Weighted clusters for the spin-1/2 Heisenberg model on a bond-depleted simple cubic lattice, J = (1, 0.6)

Spins 1/2 sit on an infinite simple cubic lattice with 1/2 of its bonds removed. Its 3D cell has eight sites (A1 to A4, B1 to B4), and B2(1,0,1) is B2 shifted by (1,0,1) cells. Each cell's twelve bonds form two symmetry classes:
class 1, J₁ = 1: A1–A2, A1–A4, A2–A3, A3–A4 (making squares)
class 2, J₂ = 0.6: A1–B2(1,0,1), A1–B3, A2–B1, A2–B4(1,0,0), A3–B2, A3–B3(1,−1,0), A4–B1(1,−1,1), A4–B4 (making chains)
H = Σ J Sᵢ·Sⱼ counts each bond once, with ħ = 1. Bound the ground-state energy per site, e.

Bounds are rounded outwards (lower ones down, upper ones up), and a tiny safety margin can shift even round values. Unless stated otherwise, gaps and percentages come from the printed numbers.

Let c₁, c₂ be the means of ⟨S·S⟩ over each class. Then e = 0.5 c₁ + 0.6 c₂. Adding angular momenta shows c₁ + 2c₂ ≥ −5/4 on a three-arm star (A1, A2, B3, B2(1,0,1)) and 2c₁ + 2c₂ ≥ −3/2 on a four-arm star (A1, A2, A4, B3, B2(1,0,1)). Multiplying by 0.1 and 0.2 and summing gives e ≥ −0.4250.

Any state bounds e from above. These repeat a unit along the given cell vectors, perhaps with commuting or disjoint gates on top, so that interval arithmetic can evaluate them on the infinite lattice.
optimized unit | repeated by | e ≤
eight unentangled spins | (1,0,0) (0,1,0) (0,0,1) | −0.275 + 10⁻⁶
eight spins with 12 commuting gates exp(−iθSᶻSᶻ), one a bond, in local axes | (1,0,0) (0,1,0) (0,0,1) | −0.3659
one 16-site cluster | (1,0,0) (1,−1,1) (0,1,1) | −0.3576
one 16-site cluster joined by four 4-site gates | (1,0,0) (1,−1,1) (0,1,1) | −0.3771

For Anderson's cluster bound, spread one cell's total couplings, 4 for c₁ and 4.8 for c₂, over the matching terms in a cluster, to make an operator W. Averaged over its symmetry copies, ⟨W⟩ = 8e in the ground state, so e ≥ λ/8 for its lowest eigenvalue λ. The weights can be tuned, and other terms added with weights that cancel over equivalent places, since neither changes that average. These are six of 50 clusters tried with tuned weights, each the best trade-off of bound and simplicity in its size range, except V, picked as a weaker contrast:
I, A1 with its four neighbours: A1, A2, A4, B3, B2(1,0,1)
II, A1 with its four neighbours and three further sites: A1, A2, A4, A3, B3, B2(1,0,1), B2, B3(1,−1,0)
III, B1 with its two neighbours and six further sites: B1, A2, A4(−1,1,−1), B4(1,0,0), B4(−1,1,−1), A1, A3, A1(−1,1,−1), A3(−1,1,−1)
IV, a class-1 square with its eight neighbours: A1, A2, A3, A4, B1, B2, B3, B4, B4(1,0,0), B2(1,0,1), B3(1,−1,0), B1(1,−1,1)
V, B1 with its two neighbours and ten further sites: B1, A2, A4(−1,1,−1), B4(1,0,0), B4(−1,1,−1), A1, A3, A1(−1,1,−1), A3(−1,1,−1), B2, B3, B2(0,1,0), B3(0,0,−1)
VI, A1 with its four neighbours and eleven further sites: A1, A2, A4, A3, B3, B2(1,0,1), A3(−1,1,0), A3(1,0,1), B2, B3(1,−1,0), A1(1,−1,0), A1(−1,0,−1), B1, B4, B4(1,0,0), B1(1,−1,1)

The table has certified lower bounds on e, with the number of free weights in brackets. The gap is from a row's best bound to the best trial state's energy, relative to that energy's magnitude, 0.3771.
cluster | sites | bonds by class | equal weights | tuned weights | added pair terms | added four-site terms | gap | seconds
I | 5 | 2+2 | −0.4140 | none free | none free | none free | 9.8% | <0.1
II | 8 | 4+4 | −0.4097 | none free | −0.4009 (1) | none free | 6.3% | 0.4
III | 9 | 4+4 | −0.4081 | −0.4064 (1) | −0.4028 (2) | −0.4027 (5) | 6.8% | 0.2
IV | 12 | 4+8 | −0.4003 | none free | none free | none free | 6.2% | 0.2
V | 13 | 4+8 | −0.4574 | −0.4059 (2) | −0.4021 (4) | not run | 6.6% | 1
VI | 16 | 4+12 | −0.4380 | −0.3927 (2) | −0.3914 (8) | not run | 3.8% | 14
On VI, tuned weights close 74% of the gap from −0.4380 and added pair terms 2.1%. The 12 sites of IV beat the 13 of V by 0.0018.

Number the sites of VI from 1 to 16. Each row's terms share its weight evenly.
for | terms | equal weight | mean in a ground state of that W | tuned weight
c₁ | 1–2, 1–3, 2–4, 3–4 | 4 | −0.428 | 4
c₂ | 1–5, 1–6, 4–9, 4–10 | 1.6 | −0.158 | 2.5
c₂ | 2–13, 2–15, 3–14, 3–16 | 1.6 | −0.257 | 1.9
c₂ | 5–7, 6–8, 9–12, 10–11 | 1.6 | −0.704 | 0.4
Equal weights let c₂ be −0.704 on 5–7 but −0.158 on the equivalent 1–5. Tuning gives these two terms the weights 0.10 and 0.63, and both means become −0.369 in a mixture of the tuned W's lowest states. For total Sᶻ = 0, 1, 2, 3, 4, W's lowest levels are −3.1416, −3.1416, −3.1416, −3.0095, −2.8343, and no other sector goes below the least of them. With these rounded weights, interval Cholesky factorization proves W ≥ −3.1416, so e ≥ −0.3927.

That optimum still tells apart operators that the lattice makes equivalent. Added terms equalize the sets (a), (b) and (c) in turn, each the best of up to four tried, using three of the six further free weights.
set | added terms | mean just before its turn | weight
(a) | S·S on 5–10, 6–9 | 0.198 | −0.15
(a) | S·S on 13–16, 14–15 | 0.227 | 0.15
(b) | S·S on 5–6, 9–10 | 0.236 | −0.37
(b) | S·S on 13–15, 14–16 | 0.250 | 0.37
(c) | S·S on 5–9, 6–10 | 0.209 | −0.15
(c) | S·S on 13–14, 15–16 | 0.223 | 0.15
The four earlier weights are now 4, 2.45, 1.88, 0.47. With this rounding, W ≥ −3.1317, so e ≥ −0.3915, a gain of 0.0012. With unrounded weights, the three steps bring 59%, 25% and 16% of the gain. The table's −0.3914 comes from a separate certificate, with all eight free weights tuned to seven decimals.

The best lower bound is the table's entry for VI with added pair terms, whose certificate isn't printed. So −0.3914 ≤ e ≤ −0.3771, which is 0.1021 to 0.1164 below the unentangled state's −0.275. Quantum Monte Carlo on 1152 sites at temperature 1/40 gives an uncertified −0.3797 ± 0.0001, 82% of the way from the lower bound to the upper.
uncertified mean | optimum of cluster VI | best trial state | difference × coefficient in e
c₁ | −0.3469 | −0.3522 | −0.0027
c₂ | −0.3632 | −0.3352 | 0.0168
The last column adds up to 0.0141, which differs from cluster VI's gap of 0.0143 owing to rounding.

Reusing cluster IV, without added terms, at other values of J₂ gives these bounds, beside its uncertified means:
J₂ | e ≥ | c₁ | c₂
0 | −0.2501 | −0.50 | 0.00
0.2 | −0.2716 | −0.46 | −0.21
0.4 | −0.3269 | −0.39 | −0.33
0.8 | −0.4837 | −0.27 | −0.43
1 | −0.5727 | −0.24 | −0.46
1.4 | −0.7596 | −0.19 | −0.48
Used as a trial state at another J₂, the original ground state has energy e + (c₂)(J₂ − 0.6), which can't be below that row's bound. Since e ≤ −0.3771, J₂ = 1.4 gives c₂ ≥ (−0.7596 + 0.3771)/0.8 ≥ −0.479 and J₂ = 0.2 gives c₂ ≤ (−0.2716 + 0.3771)/(−0.4) ≤ −0.263.